The scattering parameter of the tail 1/r⁶ + 4/r¹² outside a hard core in two dimensions, |m| = 1, bounded by its Born series

In the continuum in two dimensions, H = −∇² + g v(r) (ħ = 1, mass ½), with v(r) = 1/r⁶ + 4/r¹² outside a hard core at r = 1, where the wavefunction vanishes. At zero energy and |m| = 1 the radial function R approaches r − a/r. How tightly do N Born terms confine a at g = 600 and g = −17, and what changes with v divided by r²?

Bounds are rounded outwards (lower ones down, upper ones up), as is the limit on the eigenvalues x, but coefficients in formulas go to the nearest. Percentages, except shares of μ, come from the printed numbers.

Expand r R = Σ(−g)ⁿfₙ from the free solution f₀ = r² − 1. Later orders are bounded and solve −fₙ₊₁″ + fₙ₊₁′/r = v fₙ with fₙ₊₁(1) = 0. Then a = 1 + m₀g − m₁g² + m₂g³ − …, with mₙ = fₙ₊₁(∞).

v f₀ = 1/r⁴ − 1/r⁶ + 4/r¹⁰ − 4/r¹²
f₁ = 1/10 − 1/(8r²) + 1/(24r⁴) − 1/(20r⁸) + 1/(30r¹⁰)
m₀ = 1/10 = 0.1
v f₁ = 1/(10r⁶) − 1/(8r⁸) + 1/(24r¹⁰) + 2/(5r¹²) − 11/(20r¹⁴) + 1/(5r¹⁶) − 1/(5r²⁰) + 2/(15r²²)
f₂ = 1543/554400 − 1/(240r⁴) + 1/(384r⁶) − 1/(1920r⁸) − 1/(300r¹⁰) + 11/(3360r¹²) − 1/(1120r¹⁴) + 1/(1800r¹⁸) − 1/(3300r²⁰)
m₁ = 1543/554400 ≈ 0.002783189
v f₂ = 1543/(554400r⁶) − 1/(240r¹⁰) + 30463/(2217600r¹²) − 1/(1920r¹⁴) − 1/(50r¹⁶) + 23/(1680r¹⁸) − 1/(336r²⁰) − 1/(75r²²) + 43/(3150r²⁴) − 179/(46200r²⁶) + 1/(450r³⁰) − 1/(825r³²)
f₃ = 50147/432432000 − 1543/(13305600r⁴) + 1/(19200r⁸) − 30463/(266112000r¹⁰) + 1/(322560r¹²) + 1/(11200r¹⁴) − 23/(483840r¹⁶) + 1/(120960r¹⁸) + 1/(33000r²⁰) − 43/(1663200r²²) + 179/(28828800r²⁴) − 1/(378000r²⁸) + 1/(792000r³⁰)
m₂ = 50147/432432000 ≈ 0.0001159651
m₃ ≈ 5.120976×10⁻⁶, m₄ ≈ 2.289429×10⁻⁷, m₅ ≈ 1.026535×10⁻⁸, m₆ ≈ 4.606136×10⁻¹⁰

These are moments of a positive measure μ on the eigenvalues x of the Birman–Schwinger kernel K = √v (−∇²)⁻¹ √v, and a − 1 = ∫ g dμ/(1 + gx). Here Tr K = 3/40 = 0.075 and Tr K² = 27/12320 ≈ 0.0021916, which exceeds each x², so 0 < x < 1/21. For g > −21, Jensen's inequality for dμ shows that 1 + (g/10)/(1 + 1543g/55440) is below a for repulsion and above it for attraction. For x dμ it gives a ≤ 1 + g/10 − (1543g²/554400)/(1 + 50147g/1203540). For (1 − 21x)dμ, whose mean is (m₁ − 21m₂)/(m₀ − 21m₁) = 16717/1996540, it gives a ≥ 1 + 0.0504182g/(1 + 16717g/1996540) + 0.0495818g/(1 + g/21). With m₀m₂ − m₁² ≈ 3.8504×10⁻⁶, m₀m₃ − m₁m₂ ≈ 1.8934×10⁻⁷ and m₁m₃ − m₂² ≈ 8.0475×10⁻¹⁰, the two-point Gauss rule sharpens the first formula to 1 + (g/10 + 0.00213440g²)/(1 + 0.0491759g + 0.000209006g²). Decimals are shown rounded, while these formulas, the Born sums and the bounds use unrounded ones. The tables use such rules for N moments, fixing nodes at the ends of the range as needed (Radau, Lobatto), and gaps are relative to a − 1 as found by direct integration.

At g = 600 the series diverges, its radius being below m₀/m₁ ≈ 35.93:
N | Born sum | lower | upper | gap
1 | 61.00 | 3.0 | 61.0 | 515%
2 | −940.9 | 4.3 | 27.2 | 203%
3 | 24110 | 7.0 | 22.5 | 138%
4 | −639600 | 8.8 | 19.4 | 94%
5 | 1.716×10⁷ | 9.2 | 14.4 | 46%
6 | −4.618×10⁸ | 11.41 | 14.2 | 25%
7 | 1.243×10¹⁰ | 11.48 | 12.61 | 10%
Direct integration (uncertified) gives 12.26, so the upper bound has 67% of the slack at N = 4.

At g = −17 the sector has no bound state, since 17 < 21:
N | Born sum | lower | upper | gap
1 | −0.7000 | −7.93 | −0.70 | 148%
2 | −1.504 | −4.93 | −2.22 | 56%
3 | −2.074 | −4.43 | −3.45 | 20%
4 | −2.502 | −4.20 | −3.826 | 7.7%
5 | −2.827 | −3.98 | −3.8691 | 2.3%
6 | −3.075 | −3.883 | −3.87192 | 0.23%
7 | −3.264 | −3.87256 | −3.8720539 | 0.010%
Direct integration (uncertified) gives −3.8720583, so the four-term sum misses by 28% and the Gauss rule by 0.95%.

With v divided by r²:
v f₀ = 1/r⁶ − 1/r⁸ + 4/r¹² − 4/r¹⁴
f₁ = 17/560 − 1/(24r⁴) + 1/(48r⁶) − 1/(30r¹⁰) + 1/(42r¹²)
m₀ = 17/560 ≈ 0.03035714
v f₁ = 17/(560r⁸) − 1/(24r¹²) + 239/(1680r¹⁴) − 1/(5r¹⁸) + 3/(28r²⁰) − 2/(15r²⁴) + 2/(21r²⁶)
f₂ = 51281/80720640 − 17/(26880r⁶) + 1/(2880r¹⁰) − 239/(282240r¹²) + 1/(1440r¹⁶) − 1/(3360r¹⁸) + 1/(3960r²²) − 1/(6552r²⁴)
m₁ = 51281/80720640 ≈ 0.0006352898
m₂ ≈ 0.00001705091, m₃ ≈ 4.743997×10⁻⁷
Now Tr K = 5/112 ≈ 0.044643 and Tr K² = 6197/7338240 ≈ 0.00084448, so 0 < x < 1/34. For g > −34, 1 + 0.0111658g/(1 + 0.00634431g) + 0.0191913g/(1 + g/34) ≤ a ≤ 1 + 17g/560 − 0.000635290g²/(1 + 0.0268396g). At g = 600 that is 3.01 ≤ a ≤ 5.85, around the integrated 3.91, a gap of 98% instead of 138%. The Gauss rule 1 + (17g/560 + 0.000314945g²)/(1 + 0.0313018g + 0.0000933826g²) gives a ≥ 3.46. Numerically, the largest x is 1/35.61 instead of 1/22.28, and its share of μ 70% instead of 56%.